Blume–Emery–Griffiths model on the 1/5-depleted square lattice, with J₁, J₁′, J₂, K₁, h and D

The infinite 1/5-depleted square lattice consists of the integer points (x, y) with x + 2y not divisible by 5, with metric R² = x² + y². Each site has a spin S = 0 or ±1, and H = Σ J SᵢSⱼ + Σ K Sᵢ²Sⱼ² + Σ D Sᵢ² − Σ h Sᵢ, counting each pair once, with couplings labelled by symmetry class.

class | R² | example | pairs per site
1 | 1 | (1,0) to (2,0) | 1
1′ | 1 | (0,1) to (1,1) | 1/2
2 | 2 | (1,0) to (0,1), ends share no class-1 neighbours | 1

Bound the ground-state energy per site, E₀, for (J₁, J₁′, J₂, K₁, h, D) = (6, 6, 2, 2, 25, 5), (6, 5, 3, 2, 8, 2), (10, 9, 2, 9, 4, 5) and (8, 6, 3, 3, 15, 3).

With spatial averages M = ⟨S⟩, Q = ⟨S²⟩, C = ⟨SᵢSⱼ⟩ and X = ⟨Sᵢ²Sⱼ²⟩, the energy per site is E = J₁C₁ + (1/2)J₁′C₁′ + J₂C₂ + K₁X₁ − hM + DQ. An inequality that holds in every state of a small cluster can be averaged over all the cluster's symmetry images. That makes it a linear constraint on these moments in any configuration, periodic or not. Below, a, b, c, … are the values on a cluster's sites, in order, and brackets give the classes of their pairs. Each step adds a constraint that the last optimum violates, and minimizes E again. The steps were picked from a wider search, with the final certificate known.

For (6, 6, 2, 2, 25, 5), E = −25M + 5Q + 6C₁ + 3C₁′ + 2C₂ + 2X₁. Term by term, E ≥ −36 at the moments (M, Q, C₁, C₁′, C₂, X₁) = (1, 0, −1, −1, −1, 0).
On the site a (1,0), the integer N = a has ⟨N⟩ = M and ⟨N²⟩ = Q, so N(N−1) ≥ 0 gives L₁ = −M + Q ≥ 0. It was −1 at the last optimum; now linear programming gives E ≥ −31 at (1, 1, −1, −1, −1, 0).
On (1,0), (2,0) [in class 1], (a+b−1)(a+b−2) ≥ 0 gives L₂ = 1 − 3M + Q + C₁ ≥ 0. It was −2; now E ≥ −19 at (1, 1, 1, −1, −1, 0).
On (0,1), (1,1) [in class 1′], (a+b−1)(a+b−2) ≥ 0 gives L₃ = 1 − 3M + Q + C₁′ ≥ 0. It was −2; now E ≥ −43/3 at (1/3, 1, −1, −1, −1, 0).
On the sites of L₂, (a+b)(a+b−1) ≥ 0 gives L₄ = −M + Q + C₁ ≥ 0. It was −1/3; now E ≥ −14 at (1/2, 1, −1/2, −1/2, −1, 0).
On (1,0), (0,1) [in class 2], (a+b−1)(a+b−2) ≥ 0 gives L₅ = 1 − 3M + Q + C₂ ≥ 0. It was −1/2; now E ≥ −13 at (1/2, 1, −1/2, −1/2, −1/2, 0).
On the sites of L₂, −a² − b² + a²b² ≥ −1 in all 3² states, so L₆ = 1 − 2Q + X₁ ≥ 0. It was −1; now E ≥ −11 at (1/2, 1, −1/2, −1/2, −1/2, 1).
On the sites of L₅, −a − b + ab ≥ −1 in all 3² states, so L₇ = 1 − 2M + C₂ ≥ 0. It was −1/2; now E ≥ −10 at (1/2, 1/2, 0, 0, 0, 0).
On the right triangle a (1,0), b (0,1), c (1,1) [ac in class 1; bc in 1′; ab in 2], (a+b+c−1)(a+b+c−2) ≥ 0 gives L₈ = 2 − 9M + 3Q + 2C₁ + 2C₁′ + 2C₂ ≥ 0. It was −1; now E ≥ −9 at (2/3, 2/3, 1/3, 1/3, 1/3, 1/3).
The certificate is E + 9 = L₁ + 4L₂ + L₃ + 2L₆ + L₈, in which no term is negative. From above, a search of periodic cells suggests S = +1 where x + y ≡ 0 mod 2; otherwise S = 0 (8-site cell). Per cell SᵢSⱼ sums to 0 over 8, 0 over 4 and 4 over 8 pairs, and the moments are (1/2, 1/2, 0, 0, 1/2, 0), so E₀ = −9.
Relative to the ordering energy (a uniformly random configuration’s energy minus this one’s), 38/9 + 9 = 119/9, the gap went 204%, 166%, 76%, 40%, 38%, 30%, 15%, 7.6%, 0, and dropping one constraint reopens it to 0.84% (L₁), 30% (L₂), 7.6% (L₃), 13% (L₆) or 7.6% (L₈). The simpler choice of S = +1 where 2x − y ≡ 2, 3 mod 5; otherwise S = 0 (4-site cell) has moments (1/2, 1/2, 0, 1/2, 0, 0), so the certificate's nonzero term is L₃ = 1/2, and it lies 1/2 above the lower bound.

For (6, 5, 3, 2, 8, 2), E = −8M + 2Q + 6C₁ + (5/2)C₁′ + 3C₂ + 2X₁. With L₁ to L₈, E ≥ −43/6 at (−1/6, 5/6, −1, −1, −1, 2/3).
On the sites of L₈, (a+b+c)(a+b+c−1) ≥ 0 gives L₉ = −3M + 3Q + 2C₁ + 2C₁′ + 2C₂ ≥ 0. It was −3; now E ≥ −15/4 at (0, 1, −1, 1/2, −1, 1).
On the sites of L₈, (2a+b+2c)(2a+b+2c−1) ≥ 0 gives L₁₀ = −5M + 9Q + 8C₁ + 4C₁′ + 4C₂ ≥ 0. It was −1; now E ≥ −37/10 at (1/5, 1, −4/5, 1/5, −3/5, 1).
On the sites of L₂, −a − b + a² + b² + ab − a²b² ≥ 0 in all 3² states, so L₁₁ = −2M + 2Q + C₁ − X₁ ≥ 0. It was −1/5; now E ≥ −7/2 at (1/6, 5/6, −2/3, 1/3, −2/3, 2/3).
On the sites of L₈, (2a+b+c)(2a+b+c−1) ≥ 0 gives L₁₂ = −2M + 3Q + 2C₁ + C₁′ + 2C₂ ≥ 0. It was −1/6; now E ≥ −41/12 at (1/6, 5/6, −2/3, 1/6, −1/2, 2/3).
On the sites of L₈, −2a − b − c + 2a² + 2ab + 2ac + bc ≥ −1 in all 3³ states, so L₁₃ = 1 − 4M + 2Q + 2C₁ + C₁′ + 2C₂ ≥ 0. It was −1/6; now E ≥ −10/3 at (1/6, 5/6, −2/3, 0, −1/3, 2/3).
The certificate is E + 10/3 = (3/2)L₄ + (17/6)L₆ + (2/3)L₉ + (1/6)L₁₀ + (5/6)L₁₁ + (1/2)L₁₃. Take S = 0 where 2x − y ≡ 2, 8 mod 15; S = −1 for 3, 7, 11, 14; otherwise S = +1 (12-site cell). Per cell SᵢSⱼ sums to −8 over 12, 0 over 6 and −4 over 12 pairs, which matches the optimum, so E₀ = −10/3.
Relative to the ordering energy, 20/9 + 10/3 = 50/9, the gap went 69%, 7.5%, 6.6%, 3.0%, 1.5%, 0, and dropping one constraint reopens it to 6.0% (L₄), 39% (L₆), 4.0% (L₉), 3.0% (L₁₀), 3.0% (L₁₁) or 1.5% (L₁₃). For general couplings the multipliers are (6K₁ + h + 3D − 2J₁ − J₁′ − 2J₂)/2 on L₄, (4J₁ + 3J₁′ − 4J₂ − 4K₁ + h − 5D)/6 on L₆, (3J₁′ + 4K₁ + 2h + 2D − 4J₁ − 5J₂)/6 on L₉, (2J₁ + J₂ − 2K₁ − h − D)/6 on L₁₀, (4J₁ + 3J₁′ − 4J₂ − 10K₁ + h − 5D)/6 on L₁₁ and (2J₂ − J₁′)/2 on L₁₃. Varying h alone, the proof holds for 6 ≤ h ≤ 9.

For (10, 9, 2, 9, 4, 5), E = −4M + 5Q + 10C₁ + (9/2)C₁′ + 2C₂ + 9X₁. With L₁ to L₁₃, E ≥ −36/5 at (−7/10, 1/2, −1, −1, 1, 0).
On the sites of L₂, (a+b)(a+b+1) ≥ 0 gives L₁₄ = M + Q + C₁ ≥ 0. It was −6/5; now E ≥ −21/4 at (0, 1/2, −1/2, −1, 7/8, 0).
On the sites of L₃, (a+b)(a+b−1) ≥ 0 gives L₁₅ = −M + Q + C₁′ ≥ 0. It was −1/2; now E ≥ −4 at (0, 1/2, −1/2, −1/2, 3/8, 0).
On the sites of L₂, ab + a²b² ≥ 0 in all 3² states, so L₁₆ = C₁ + X₁ ≥ 0. It was −1/2; now E ≥ −1 at (−1/2, 1/2, 0, −1, −1/2, 0).
On the sites of L₈, (a+2b+2c)(a+2b+2c−1) ≥ 0 gives L₁₇ = −5M + 9Q + 4C₁ + 8C₁′ + 4C₂ ≥ 0. It was −3; now E ≥ −1/10 at (1/10, 1/2, 0, −2/5, −1/5, 0).
On the sites of L₈, 2b² + 2ab + ac + 2bc + a²c² ≥ 0 in all 3³ states, so L₁₈ = 2Q + C₁ + 2C₁′ + 2C₂ + X₁ ≥ 0. It was −1/5; now E ≥ 0 at (1/6, 1/2, 0, −1/3, −1/6, 0).
The certificate is E = (1/2)L₉ + (5/2)L₁₅ + (17/2)L₁₆ + (1/2)L₁₈. Take S = 0 everywhere. Per cell SᵢSⱼ sums to 0 over 4, 0 over 2 and 0 over 4 pairs, and the moments are (0, 0, 0, 0, 0, 0), so E₀ = 0.
Relative to the ordering energy, 22/3, the gap went 98%, 72%, 55%, 14%, 1.4%, 0, and dropping one constraint reopens it to 3.0% (L₉), 6.8% (L₁₅), 55% (L₁₆) or 1.4% (L₁₈).

For (8, 6, 3, 3, 15, 3), E = −15M + 3Q + 8C₁ + 3C₁′ + 3C₂ + 3X₁. With L₁ to L₁₈, E ≥ −31/6 at (1/3, 2/3, −1/3, −1/3, 1/6, 1/3).
On the sites of L₈, −a − b − c + ab + ac + bc + a²c² ≥ −1 in all 3³ states, so L₁₉ = 1 − 3M + C₁ + C₁′ + C₂ + X₁ ≥ 0. It was −1/6; now E ≥ −19/4 at (1/4, 3/4, −1/2, −1/2, 1/4, 1/2).
The certificate is E + 19/4 = (13/4)L₄ + (9/4)L₆ + (1/4)L₉ + (7/4)L₁₁ + (5/2)L₁₉. Take S = −1 where 2x − y ≡ 1, 4 mod 10; S = 0 for 7, 8; otherwise S = +1 (8-site cell). Per cell SᵢSⱼ sums to −4 over 8, −1 over 4 and 0 over 8 pairs, and the moments are (1/4, 3/4, −1/2, −1/4, 0, 1/2), so E₀ = −19/4.
Relative to the ordering energy, 10/3 + 19/4 = 97/12, the gap went 5.2%, 0, and dropping one constraint reopens it to 9.3% (L₆), 0.44% (L₉), 7.2% (L₁₁) or 5.2% (L₁₉). Dropping just L₄ costs nothing. The simpler choice of S = +1 where 2x − y ≡ 2, 3 mod 5; otherwise S = 0 (4-site cell) has moments (1/2, 1/2, 0, 1/2, 0, 0), so the certificate's nonzero term is L₉ = 1, and it lies (1/4)·1 = 1/4 above the lower bound.

The searches whose results were kept took 0.2 s.